Closed walks for free fermions on an infinite decorated chain of three sites per cell

Each site has one fermion mode, and the number of particles is free. H is the sum of h over all shifts of the site numbers by multiples of 3. Enclose the ground-state energy per cell, e₀, for
  (a) h = (−c₁†c₃ − c₁†c₄ − c₁†c₅ − c₂†c₃ + c₂†c₄ + h.c.) − c₁†c₁ + c₂†c₂ + c₃†c₃
  (b) h = (−c₁†c₃ − c₁†c₄ + c₁†c₅ + c₂†c₃ − c₂†c₄ + h.c.)
  (c) h = (−2c₁†c₃ − c₁†c₄ − c₁†c₅ + c₂†c₃ + c₂†c₄ + h.c.)
  (d) h = (−c₁†c₃ − c₁†c₄ − 2c₁†c₅ − 2c₂†c₃ + c₂†c₄ + h.c.)

Bounds, including intermediate ones, are rounded outwards (lower ones down, upper ones up). Percentages come from the rounded numbers as printed.

(a) Let T be the one-particle matrix, with traces per cell. Filling its negative levels gives e₀ = (tr T − S)/2, with S = tr |T|. S is bounded through the traces of powers of T, which are sums over closed walks. Here tr T = 1. Applied to each site's unit vector, T, T² and T³ give the nonzero amplitudes (with × marking repeats)
  site 1: {−1 ×5, 1}, {−1, 1 ×2, 2 ×3, 6}, {−10 ×3, −8, −7, −2 ×3, −1 ×2, 1 ×5, 6}
  site 2: {−1 ×2, 1 ×2}, {−2, −1 ×4, 1 ×3, 4}, {−8, −7, −1 ×6, 1 ×5, 2, 6 ×2}
  site 3: {−1 ×2, 1}, {−2, −1, 1, 2, 3}, {−7 ×2, −2, −1 ×4, 1 ×2, 2, 5}
Their squared norms add up to tr T² = 6 + 4 + 3 = 13, tr T⁴ = 51 + 27 + 19 = 97 and tr T⁶ = 468 + 200 + 137 = 805. By Hölder's inequality, √((tr T²)³/tr T⁴) ≤ S ≤ √(n tr T²) for n sites. That is √(13³/97) ≤ S ≤ √(3·13), or 4.7591 ≤ S ≤ 6.2450.

By the rows' sums of absolute values, every level has a size x between 0 and 6. Sum over the levels a polynomial that is nonnegative there, and whose only odd power is x:
  (x − 2)²(6 − x)(x + 10) = −x⁴ + 72x² − 256x + 240, so S ≤ (−97 + 72·13 + 240·3)/256 = 1559/256 ≤ 6.0899
  (x² − 4x + 3)²(x² + 8x + 19) = x⁶ − 23x⁴ + 235x² − 384x + 171, so S ≤ (805 − 23·97 + 235·13 + 171·3)/384 = 357/64 ≤ 5.5782
Finally, e₀ = (1 − S)/2.

Hence −2.2891 ≤ e₀ ≤ −1.8795, a gap of 17% of the upper bound's depth below the spectrum's mean (at 1/2). A grid of wavevectors gives −2.198 (uncertified).

(b) Here tr T = 0. Applied to each site's unit vector, T, T² and T³ give the nonzero amplitudes
  site 1: {−1 ×4, 1}, {−1 ×2, 1, 2, 5}, {−7 ×2, −6, −5, −1, 1 ×3, 7}
  site 2: {−1, 1 ×2}, {−1 ×5, 1 ×2, 3}, {−5, −2, −1 ×2, 1 ×2, 4, 7}
  site 3: {−1, 1}, {−1, 1, 2 ×2}, {−6, −2, −1 ×3, 1, 4}
So tr T² = 5 + 3 + 2 = 10, tr T⁴ = 32 + 16 + 10 = 58 and tr T⁶ = 212 + 98 + 60 = 370. By Hölder's inequality, √(10³/58) ≤ S ≤ √(3·10), or 4.1522 ≤ S ≤ 5.4773.

Now x ≤ 5:
  (x − 2)²(5 − x)(x + 9) = −x⁴ + 57x² − 196x + 180, so S ≤ (−58 + 57·10 + 180·3)/196 = 263/49 ≤ 5.3674
  (2x² − 8x + 7)²(2x² + 16x + 39) = 8x⁶ − 172x⁴ + 1894x² − 3584x + 1911, so S ≤ (8·370 − 172·58 + 1894·10 + 1911·3)/3584 ≤ 4.9267
  x(2x − 5)²(5 − x)(8x² + 80x + 225) = −32x⁶ + 1300x⁴ − 18125x² + 28125x, so S ≥ (32·370 − 1300·58 + 18125·10)/28125 = 7846/1875 ≥ 4.1845
Finally, e₀ = −S/2.

Hence −2.4634 ≤ e₀ ≤ −2.0922, a gap of 18% of the upper bound's depth below the spectrum's mean (at 0). A grid of wavevectors gives −2.320.

(c) Here tr T = 0. Applied to each site's unit vector, T, T² and T³ give the nonzero amplitudes
  site 1: {−2, −1 ×3, 1}, {−2, −1, 1 ×2, 3, 8}, {−18, −13 ×2, −7, −1, 1 ×3, 11}
  site 2: {−1, 1 ×2}, {−2 ×2, −1 ×3, 1, 2, 3}, {−7, −3, −1 ×2, 1 ×3, 7, 11}
  site 3: {−2, 1}, {−2, 1, 2, 3, 5}, {−18, −4 ×2, −3, −1, 1 ×2, 7}
So tr T² = 8 + 3 + 5 = 16, tr T⁴ = 80 + 25 + 43 = 148 and tr T⁶ = 836 + 233 + 417 = 1486. By Hölder's inequality, √(16³/148) ≤ S ≤ √(3·16), or 5.2607 ≤ S ≤ 6.9283.

Now x ≤ 6:
  (x − 2)²(6 − x)(x + 10) = −x⁴ + 72x² − 256x + 240, so S ≤ (−148 + 72·16 + 240·3)/256 = 431/64 ≤ 6.7344
  (x² − 4x + 3)²(x² + 8x + 19) = x⁶ − 23x⁴ + 235x² − 384x + 171, so S ≤ (1486 − 23·148 + 235·16 + 171·3)/384 = 785/128 ≤ 6.1329
  x(x − 3)²(6 − x)(2x² + 24x + 81) = −2x⁶ + 117x⁴ − 2349x² + 4374x, so S ≥ (2·1486 − 117·148 + 2349·16)/4374 ≥ 5.3132
Finally, e₀ = −S/2.

Hence −3.0665 ≤ e₀ ≤ −2.6566, a gap of 15% of the upper bound's depth below the spectrum's mean (at 0). A grid of wavevectors gives −2.852.

(d) Here tr T = 0. Applied to each site's unit vector, T, T² and T³ give the nonzero amplitudes
  site 1: {−2, −1 ×3, 1}, {−1 ×4, 2, 3, 5, 8}, {−27, −14, −13 ×2, −3, −1, 2, 3 ×3, 12}
  site 2: {−2 ×2, 1}, {−2 ×2, −1 ×2, 2 ×2, 3, 9}, {−27, −21, −5 ×2, −1, 2 ×4, 5, 12}
  site 3: {−2, −1}, {−1 ×2, 2, 5 ×2}, {−21, −14, −3 ×3, 2, 3, 5}
So tr T² = 8 + 9 + 5 = 22, tr T⁴ = 106 + 108 + 56 = 270 and tr T⁶ = 1448 + 1406 + 702 = 3556. By Hölder's inequality, √(22³/270) ≤ S ≤ √(3·22), or 6.2798 ≤ S ≤ 8.1241.

Now x ≤ 6:
  (2x − 5)²(6 − x)(x + 11) = −4x⁴ + 339x² − 1445x + 1650, so S ≤ (−4·270 + 339·22 + 1650·3)/1445 ≤ 7.8395
  (x² − 5x + 5)²(x² + 10x + 30) = x⁶ − 35x⁴ + 575x² − 1250x + 750, so S ≤ (3556 − 35·270 + 575·22 + 750·3)/1250 = 7.2048
Finally, e₀ = −S/2.

Hence −3.6024 ≤ e₀ ≤ −3.1399, a gap of 15% of the upper bound's depth below the spectrum's mean (at 0). A grid of wavevectors gives −3.389.